Local-energy lower bounds in the M = 0⁺ sector of a two-dimensional trion X⁻ with masses 4 : 1 : 3

Particles 1 and 2 are electrons from different bands, with masses 4 and 1, and 3 is a hole of mass 3. They move in a continuous plane with parabolic bands and 1/r potentials. With ħ = e²/ε = 1,
H = p₁²/8 + p₂²/2 + p₃²/6 − 1/r₁ − 1/r₂ + 1/r₁₂,
where r₁ and r₂ are measured from particle 3 and p₃ = −p₁ − p₂.
The M = 0⁺ sector has angular momentum 0 and even parity under reflection. Its continuum starts at E∞ = −24/7, the 1s energy of the exciton (1, 3), whose reduced mass is 12/7. Bound the bottom E₁ of its spectrum from below without knowing any higher level, with gaps relative to |E∞|.

Bounds and the final range are rounded outwards (lower ends down, upper ends up). Gaps come from the printed numbers.

Barta's inequality. Take φ = exp(−S), which needn't be normalizable. Writing ψ = φf gives ⟨H⟩ = ∫ |φ|² Σᵢ|∇ᵢf|²/(2mᵢ) + ⟨Hφ/φ⟩, so E₁ is at least the infimum of the local energy Hφ/φ = V + Σᵢ(ΔᵢS − |∇ᵢS|²)/(2mᵢ). The poles of the potential V cancel if S's slope in each distance is exactly that pair's reduced mass times its attraction, divided by ½ (in a plane), here (12/7) × 1/0.5, 0.75 × 1/0.5 and −0.8 × 1/0.5. That gives S₀ = (24/7)r₁ + 1.5r₂ − 1.6r₁₂ and, with θᵢ the angle at particle i,
Hφ/φ = −457/70 + (48/35) cos θ₁ + 2.4 cos θ₂ − (12/7) cos θ₃.
This is least on a straight line, since a stationary triangle would need all three cosines' coefficients to share a strict sign. With particle 1, 2 or 3 in the middle it is −101/14, −649/70 or −73/70, so E₁ ≥ −649/70. Dropping the repulsion and p₃² gives −10, which is worse. From above, 126 Hylleraas terms give E₁ ≤ −3.428583.

Cubic corrections. Take S = S₀ + P/(ℓ² + r₁² + r₂²) with ℓ = 1, where the cubic P leaves those slopes unchanged wherever two particles meet. Hφ/φ is concave in P, so the best P solves a convex problem. Its terms were dropped one at a time, always the one least missed on a sample of triangles. The table admits them in the reverse order, and gives the best bound so far:
term added | E₁ ≥ | gap/|E∞|
r₁₂² | −649/70 | 1.7
r₁(r₂² − r₁₂²) | −7.23 | 1.1
r₂(r₁² − r₁₂²) | −6.53 | 0.90
r₂³ | −6.14 | 0.79
r₁³ | −5.98 | 0.74
r₁₂³ | −5.65 | 0.65
[r₁r₂(r₁ + r₂ − r₁₂) + r₁₂(r₁² + r₂²)/2] | −5.26 | 0.53
r₂² | −5.18 | 0.51
r₁² | −5.14 | 0.50
r₁₂(r₁² − r₂²) | −5.13 | 0.50
With all the terms, ℓ = 0.2 gives −6.04, ℓ = 0.5 gives −5.32 and ℓ = 3 gives −6.4.

Certificates. Clearing denominators turns Hφ/φ − E into a polynomial of degree 11, and its Bernstein coefficients are checked to be nonnegative on boxes of size and shape that cover all triangles, however large. With P's coefficients rounded, which can cost a little,
P = 0.84r₁₂² − 1.2r₁(r₂² − r₁₂²) proves E₁ ≥ −7.23;
P = 1.5r₁₂² − 0.42r₂³ − 0.51r₁(r₂² − r₁₂²) − 0.69r₂(r₁² − r₁₂²) proves E₁ ≥ −6.25;
P = 0.298r₂² + 1.56r₁₂² − 2r₁³ − 1.7r₂³ − 1.29r₁₂³ − 1.82r₁(r₂² − r₁₂²) − 1.76r₂(r₁² − r₁₂²) + 2.07[r₁r₂(r₁ + r₂ − r₁₂) + r₁₂(r₁² + r₂²)/2] proves E₁ ≥ −5.2. On a few triangles, the local energy of S₀ compares as follows with that for the last P, whose three parts use the unrounded slopes:
r₁, r₂, r₁₂ | Hφ/φ for S₀ | S's three slopes | V | terms linear in S | quadratic term | Hφ/φ
0.3, 0.6, 0.6 | −4.5 | 3.21, 0.887, 0.120 | −3.3 | 3.2 | −3.9 | −4.0
0.3, 0.6, 0.9 | −1.0 | 3.42, 1.11, 0.228 | −3.9 | 3.3 | −3.4 | −4.0
0.3, 1.5, 1.2 | −7.2 | 3.33, −0.340, 0.588 | −3.2 | 3.0 | −2.5 | −2.7
0.3, 1.5, 1.8 | −1.0 | 3.64, −0.0592, 0.208 | −3.4444 | 3.0557 | −4.1489 | −4.5376
0.6, 0.3, 0.3 | −9.3 | 2.34, 1.46, −0.460 | −1.7 | 4.2 | −4.7 | −2.2
0.6, 0.9, 1.2 | −3.1 | 2.84, 0.470, 0.560 | −1.9 | 0.1 | −3.1 | −4.9
0.9, 1.2, 1.5 | −3.8 | 2.47, 0.211, 0.651 | −1.28 | −0.34 | −2.43 | −4.05
1.5, 0.6, 1.2 | −7.1 | 1.21, 1.49, 0.643 | −1.50 | 1.98 | −2.43 | −1.95

What holds the cubic bound down at ℓ = 1. The dual optimum (uncertified) is a distribution over the triangles where Hφ/φ is least. Each row merges nearby triangles and shows the heaviest:
weight | r₁, r₂, r₁₂
41% | 0.52, 0.87, 1.26
21% | 0.189, 0.189, ≈ 0 (flat)
17% | ≈ 0, 0.725, 0.725 (flat)
12% | infinitely large, as 1.00 : 1.00 : ≈ 0 (flat)
6% | infinitely large, as 1.00 : ≈ 0 : 1.00 (flat)
2% | 0.551, ≈ 0, 0.551 (flat)
1% | all others

Higher degrees. Take S = S₀ + P/(ℓ² + r₁² + r₂²)ⁿ, with P of degree 2n + 1 and ℓ from a coarse scan:
n | coefficients | ℓ | E₁ ≥ | gap/|E∞| | seconds
1 | 10 | 1 | −5.13 | 0.50 | 0.7
2 | 40 | 0.5 | −3.554 | 0.037 | 4
3 | 98 | 0.5 | −3.4422 | 0.0040 | 30
So −3.4422 ≤ E₁ ≤ −3.428583. The binding energy lies between 0.000011 and 0.013629.